Four bosons in a lattice of three wells, in one dimension

Four bosons (ħ = m = 1) move in the continuum between hard walls at x = ±6, in the potential v(x) = −0.25 cos(πx/2). They have the Rydberg-dressed repulsion w(r) = 0.5/[1 + r⁶]. E is the lowest level, and E′ the second level.

Bounds, including those on one-particle levels, are rounded outwards (lower ones down, upper ones up). Gaps come from the printed numbers.

The lowest one-particle levels are:
orbital | free wavenumber | energy to first order in v | certified at least
1 | (1/12)π | 0.034 + 0 | 0.006
2 | (1/6)π | 0.137 + 0 | 0.094
3 | (1/4)π | 0.308 − 0.125 | 0.177
4 | (1/3)π | 0.548 + 0 | 0.577
Dropping w gives E ≥ 4 × 0.006 = 0.024.

A preliminary trial state gives E ≤ 0.47. Bazley's inequality w ≥ P[P(w + c)⁻¹P]⁻¹P − c holds for any projection P and shift c > 0. If P keeps the orbital products with energy under the cutoff 0.47 + 6c, all others stay at or above 0.47, and a finite matrix gives the bound. Projected singly, the pairs in the orbitals (1,1,1,1), even or odd under exchange, would trade means for harmonic means:
pair | number | ⟨w⟩ | 1/⟨1/(w + 0.1)⟩ − 0.1
(1,1) even | 6 | 0.135 | 0.041
First order is about 0.024 + 6 × 0.135 ≈ 0.834. The cutoff 1.07 keeps 28 states and gives 0.309. The best trial state's main configurations in the first eight orbitals have these uncertified weights.
orbitals | energy | in that matrix's lowest state | in the best trial state
(1,1,1,1) | 4 × 0.006 = 0.024 | 0.6196 | 0.4638
(1,1,1,3) | 3 × 0.006 + 0.177 = 0.195 | 0.2240 | 0.2517
(1,1,2,2) | 2 × 0.006 + 2 × 0.094 = 0.200 | 0.1338 | 0.2130
(1,3,3,3) | 0.006 + 3 × 0.177 = 0.537 | 0.0134 | 0.0282
(1,2,2,3) | 0.006 + 2 × 0.094 + 0.177 = 0.371 | 0.0043 | 0.0104
(1,2,3,4) | 0.006 + 0.094 + 0.177 + 0.577 = 0.854 | 0.0012 | 0.0061
(1,1,4,4) | 2 × 0.006 + 2 × 0.577 = 1.166 | left out | 0.0049
all others | – | 0.0037 | 0.0219

Rayleigh–Ritz gives upper bounds, and gaps are relative to w's effect, 0.432.
c | cutoff | states | lower | upper | gap | time
0.1 | 1.07 | 28 | 0.30 | 0.49 | 44% | 30 ms
0.3 | 2.27 | 88 | 0.422 | 0.462 | 9.3% | 40 ms
0.7 | 4.67 | 328 | 0.4519 | 0.4561 | 0.97% | 70 ms
1.5 | 9.47 | 1223 | 0.45472 | 0.45572 | 0.23% | 0.76 s
So 0.45472 ≤ E ≤ 0.45572. The trial state has ⟨Σw⟩ ≈ 0.293 and largest natural occupations 3.241, 0.489, 0.233, 0.025.

The same method encloses the other states.
state | bound without w | main orbitals and weight | lower | upper | minus E
second level | 0.112 | (1,2,2,2), 42% | 0.6285 | 0.6297 | [0.17278, 0.17498]
third level | 0.195 | (1,1,3,3), 36% | 0.7971 | 0.7987 | [0.34138, 0.34398]

Other repulsions give:
w | E | E′ − E
0.05/[1 + r⁶] | [0.09787, 0.09793] | [0.08984, 0.08996]
0.125/[1 + r⁶] | [0.18214, 0.18235] | [0.10442, 0.10488]
0.25/[1 + r⁶] | [0.28969, 0.29031] | [0.13440, 0.13577]
0.75/[1 + r⁶] | [0.5868, 0.5899] | [0.1947, 0.2013]